Temple's bound for H₆⁵⁺ as a piece of the body-centred cubic lattice

Nuclei 1–6, each of charge 1, are fixed at (0,2,1), (1,1,0), (1,1,2), (2,0,3), (2,2,1) and (3,3,2), in units of 3/√3. An electron in ℝ³, at distances r₁, …, r₆ from them, has H = −½Δ − 1/r₁ − … − 1/r₆ in atomic units. We enclose its ground energy E from a trial function's mean ⟨H⟩ and variance σ².

Bounds are rounded outwards (lower ones down, upper ones up), and gaps come from the printed numbers. Each basis's ⟨H⟩ and Eckart's numerator are rounded up, and ρ and Eckart's denominator down.

The point group C₂ makes the sites within {1,2}, {3,5} and {4,6} equivalent. The distances, which the sums use unrounded, are
site | to 1 | to 2 | to 3 | to 4 | to 5 | to 6 | others' charge/distance, summed | ⟨H⟩ in its 1s orbital
1 | 0 | 3 | 3 | 6 | 3.46 | 5.74 | 1.30 | −1.79
3 | 3 | 3.46 | 0 | 3 | 3 | 4.90 | 1.49 | −1.98
4 | 6 | 5.74 | 3 | 0 | 4.90 | 5.74 | 1.05 | −1.55

The ground state has no node, so the group leaves it unchanged, and all trial functions below are invariant too. If ρ is at most the next level of that symmetry, then ⟨(H−E)(H−ρ)⟩ ≥ 0, so E ≥ ⟨H⟩ − σ²/(ρ − ⟨H⟩) once ⟨H⟩ < ρ. Birman–Schwinger with N Sturmian shells on each of the 6 sites and a bounded tail certifies these floors under the first three such levels:
N | lowest | second | third | time
2 | −3.58 | −3.56 | −3.56 | 60 ms
4 | −2.31 | −2.13 | −2.04 | 60 ms
6 | −2.18 | −1.89 | −1.66 | 0.2 s
8 | −2.16 | −1.84 | −1.58 | 0.9 s
10 | −2.146 | −1.823 | −1.558 | 5.5 s
So take ρ = −1.83.

As a first trial function u, add up
5e^(−0.4rᵢ²) + 3e^(−2.5rᵢ²) for i = 1,2;
e^(−0.08rᵢ²) + 10e^(−0.4rᵢ²) + 7e^(−2.5rᵢ²) for i = 3,5;
e^(−0.4rᵢ²) + e^(−2.5rᵢ²) for i = 4,6.
With T = −½Δ and V = T − H, normalized u has ⟨T⟩ = 0.376, ⟨V⟩ = 2.461, ‖Tu‖² = 0.603, 2⟨Tu,Vu⟩ = 2.853 and ⟨V²⟩ = 6.861. So ⟨H⟩ is in [−2.086, −2.085] and σ² = ‖Hu‖² − ⟨H⟩² ≈ 0.603 − 2.853 + 6.861 − 4.348, from unrounded integrals, is at most 0.263, which gives E ≥ −2.086 − 0.263/0.255 ≥ −3.12.

Now give each site Gaussians with exponents 0.02×2.5ʲ, j = 0–31 for s, 1–10 for p, 1–6 for d and 2–4 for f, and keep their combinations of that symmetry; the interval integrals take 16 s. Temple uses the Ritz vector, and Lehmann's bound is Temple's maximized over the basis, which grows in j or in angular momentum, whichever gives the smaller σ². The split is the percentage of σ² within 0.12 of a site, from 0.12 to 1.2, and beyond 1.2 (uncertified).
basis | size | ⟨H⟩ | σ² ≤ | split | Temple | Lehmann | its gap/(−E)
s, j≤3 | 12 | −2.054 | 0.307 | 32/51/17 | −3.43 | −3.31 | 59%
s, j≤6 | 21 | −2.101 | 0.235 | 71/17/12 | −2.97 | −2.82 | 34%
s, j≤10 | 33 | −2.104 | 0.0837 | 49/18/33 | −2.41 | −2.37 | 12%
sp, j≤10 | 123 | −2.137 | 0.0405 | 89/3/8 | −2.27 | −2.26 | 5.8%
sp, j≤15 | 138 | −2.1373 | 0.00786 | 48/12/40 | −2.163 | −2.162 | 1.2%
spd, j≤15 | 228 | −2.1389 | 0.00414 | 91/2/7 | −2.153 | −2.152 | 0.61%
spd, j≤20 | 243 | −2.13896 | 0.000739 | 52/11/37 | −2.1414 | −2.1412 | 0.10%
spd, j≤25 | 258 | −2.13896 | 0.000398 | 11/20/69 | −2.1403 | −2.1401 | 0.053%
spdf, j≤25 | 321 | −2.139042 | 7.44×10⁻⁵ | 56/14/30 | −2.13929 | −2.13925 | 0.0097%
spdf, j≤31 | 339 | −2.1390420 | 3.80×10⁻⁵ | 13/27/60 | −2.139165 | −2.139132 | 0.0042%
In the last row Temple's bound is 3.80×10⁻⁵/0.309 ≈ 0.00012 under ⟨H⟩, and beats the Sturmian floor −2.146.

Raising the top exponent from 18626 to 1.8×10⁶ divides σ² by 5.6 and lifts Temple's bound by 0.012, while the unrounded ⟨H⟩ moves by 8×10⁻⁹. A missing cusp costs variance in proportion to (charge × ψ)² at the site. The best ψ has |ψ| = 0.17 at {1,2}, |ψ| = 0.34 at {3,5} and |ψ| = 0.034 at {4,6}, which, counting every site, predicts shares of 20%, 79% and 1%; within 0.12 of the sites, the row spd, j≤15 has 20%, 79% and 1%.

Leaving out some of the 339 functions moves the two unrounded bounds as follows:
left out | ⟨H⟩ rises by | Lehmann falls by
j>10 | 7.1×10⁻⁶ | 0.11
exponents up to 0.05 | 1.5×10⁻⁷ | 1.7×10⁻⁶
p | 0.0018 | 0.018
d | 0.00089 | 0.0064
f | 8.0×10⁻⁵ | 0.00077
those on {1,2} | 0.011 | 0.0075
those on {3,5} | 0.051 | 0.080
those on {4,6} | 0.00048 | 0.0014

The second level's floor from N = 2, −3.56, is under E itself and can't serve as ρ. With ρ = −2.13 from N = 4, Temple's last gap would be 0.0042 in place of 0.00012. Lehmann's method with two levels under ρ = −1.56 gives E ≥ −2.139090. Its floor for the second level of this symmetry, with the second Ritz value, puts that level in [−1.81108, −1.81097], which is [0.32796, 0.32812] above E. By Eckart's inequality, at most (⟨H⟩ − E)/(ρ − E) ≤ 4.8×10⁻⁵/0.309 ≤ 0.00016 of the last Ritz vector's squared norm lies outside the true state. Altogether −2.13909 ≤ E ≤ −2.139042.